Hydrogen in a hard sphere with a square-planar field and a tetrahedral field

In atomic units and without spin, H = ½p² − 1/r + 0.03(x⁴ − 6x²y² + y⁴) + 0.06(x²z − y²z) in the continuum ball r < 3, with ψ = 0 at its wall. Enclose E, the lowest level with L_z ≡ 1 mod 2 and even parity in y. Levels are counted within that sector.

Bounds are rounded outwards (lower ones and floors down, upper ones up). Gaps come from the printed numbers.

Split off U = 0.03(x⁴ − 6x²y² + y⁴) + 0.06(x²z − y²z), which is at least −2.43 − 0.6237 = −3.0537 in the ball. The rest separates, and local energies bound its first levels:
level | orbital (m) | at least | with U = −3.0537
1 | 2p (1) | 0.481 | −2.573
2 | 3d (1) | 1.292 | −1.762
3 | 4f (1) | 2.203 | −0.851
4 | 4f (3) | 2.203 | −0.851
5 | 3p (1) | 2.516 | −0.538
6 | 5g (1) | 3.237 | 0.183
7 | 5g (3) | 3.237 | 0.183
8 | 4d (1) | 3.909 | 0.855
9 | 6h (1) | 4.398 | 1.344
10 | 6h (3) | 4.398 | 1.344
11 | 6h (5) | 4.398 | 1.344
12 | 5f (1) | 5.405 | 2.351

Try f = r(3 − r)Y(1, 1), where Y(ℓ, m) are normalized spherical harmonics with Condon–Shortley signs, taken real and going as cos mφ.
  (x⁴ − 6x²y² + y⁴)Y(1, 1) = r⁴[(8√210/315)Y(3, 3) + (4√462/231)Y(5, 5) − (4√2310/3465)Y(5, 3)], and ⟨r⁴⟩ = 189/11.
  (x²z − y²z)Y(1, 1) = r³[(2√5/35)Y(2, 1) + (√210/105)Y(4, 3) − (√30/105)Y(4, 1)], and ⟨r³⟩ = 63/8.
With ⟨½p²⟩ = 7/6 and ⟨1/r⟩ = 7/12, E ≤ 7/6 − 7/12 ≤ 0.584, and the variance is 0.6188. Temple's bound E ≥ ⟨H⟩ − variance/(ρ − ⟨H⟩) needs a floor ρ under level 2 but above ⟨H⟩, and −1.762 is too low.

To raise it, replace U by sU − 3.0537(1 − s), so that every level rises with s. A floor ρ for one level then stays valid at larger s. There, each negative root of (H − ρ)v = μ(H − ρ)²v in a basis gives a floor ρ + 1/μ for one of the levels below (Lehmann). With 308 polynomials, and each s chosen beforehand from their Ritz values:
s | floor used | new floors, from level 1 | seconds, given the matrices
0.3 | 2.351 for level 12 | −1.660, −0.847, 0.025, 0.094, 0.383, 1.056, 1.138, 1.771, 2.209, 2.259, 2.308 | 0.03
0.4 | 2.209 for level 9 | −1.356, −0.543, 0.314, 0.406, 0.692, 1.346, 1.455, 2.076 | 0.03
0.55 | 2.076 for level 8 | −0.903, −0.088, 0.746, 0.872, 1.157, 1.780, 1.929 | 0.03
0.7 | 1.780 for level 6 | −0.451, 0.366, 1.175, 1.336, 1.623 | 0.03
0.75 | 1.623 for level 5 | −0.300, 0.517, 1.317, 1.489 | 0.03
0.8 | 1.489 for level 4 | −0.150, 0.669, 1.460 | 0.03
1 | 1.460 for level 3 | 0.449, 1.272 | 0.03
With ρ = 1.272 as the floor for level 2, the single function f gives E ≥ 0.5833 − 0.6188/0.6887 ≥ −0.32. Three orthogonal functions, each normalized, do better:
function | row of H | row of H² | coefficient
r(3 − r)Y(1, 1) | 0.5833, 0.4949, 0.2376 | 0.95907, 3.13725, 1.03707 | 15
r(3 − r)(r − 15/8)Y(1, 1) | 0.4949, 2.8833, 0.2367 | 3.13725, 15.56764, 2.05782 | −3
r³(3 − r)Y(3, 3) | 0.2376, 0.2367, 2.5972 | 1.03707, 2.05782, 11.93726 | −1
That mixture has ⟨H⟩ ≈ 109.5406/235 ≈ 0.4661, ⟨H²⟩ ≈ 66.71909/235 ≈ 0.28391 and variance 0.0667, so 0.383 ≤ E ≤ 0.467.

Lehmann's lower bound is Temple's for the best mixture. Here it and Ritz's upper bound use polynomials in r, x, y and z that vanish at the wall, and Δ ≈ 0.822 is the distance to level 2.
degree | functions | Lehmann from 1.272 | Ritz | gap/Δ | seconds, given the matrices
2 | 1 | −0.32 | 0.59 | 1.1 | 0.003
3 | 3 | 0.378 | 0.479 | 0.12 | 0.003
4 | 7 | 0.399 | 0.463 | 0.078 | 0.003
5 | 13 | 0.410 | 0.460 | 0.061 | 0.003
6 | 22 | 0.427 | 0.452 | 0.030 | 0.004
8 | 50 | 0.4487 | 0.4500 | 0.0016 | 0.005
10 | 95 | 0.44951 | 0.44986 | 4.3e-4 | 0.008
12 | 161 | 0.4498318 | 0.4498404 | 1.0e-5 | 0.02
15 | 308 | 0.44984000 | 0.44984012 | 1.5e-7 | 0.06
The first floor, −1.762, is below E itself.

The best function has ⟨x⁴ − 6x²y² + y⁴⟩ ≈ −1.86 (f has 0) and ⟨x²z − y²z⟩ ≈ −0.125 (f has 0), and its largest weights are 0.9844 on Y(1, 1), 0.0098 on Y(3, 3), 0.0028 on Y(2, 1), 0.0023 on Y(5, 5) and 3.2e-4 on Y(4, 3) (uncertified).

Scaling the applied fields:
factor | steps in s | level 2's floor before | after | lower | upper
0.1 | 1 | 0.986 | 1.292 | 0.48093 | 0.48094
0.3 | 1 | 0.375 | 1.245 | 0.47841 | 0.47842
0.7 | 4 | −0.846 | 1.282 | 0.46590 | 0.46591
1 | 7 | −1.762 | 1.272 | 0.44984 | 0.44985
At factor 1.3 no bound was found.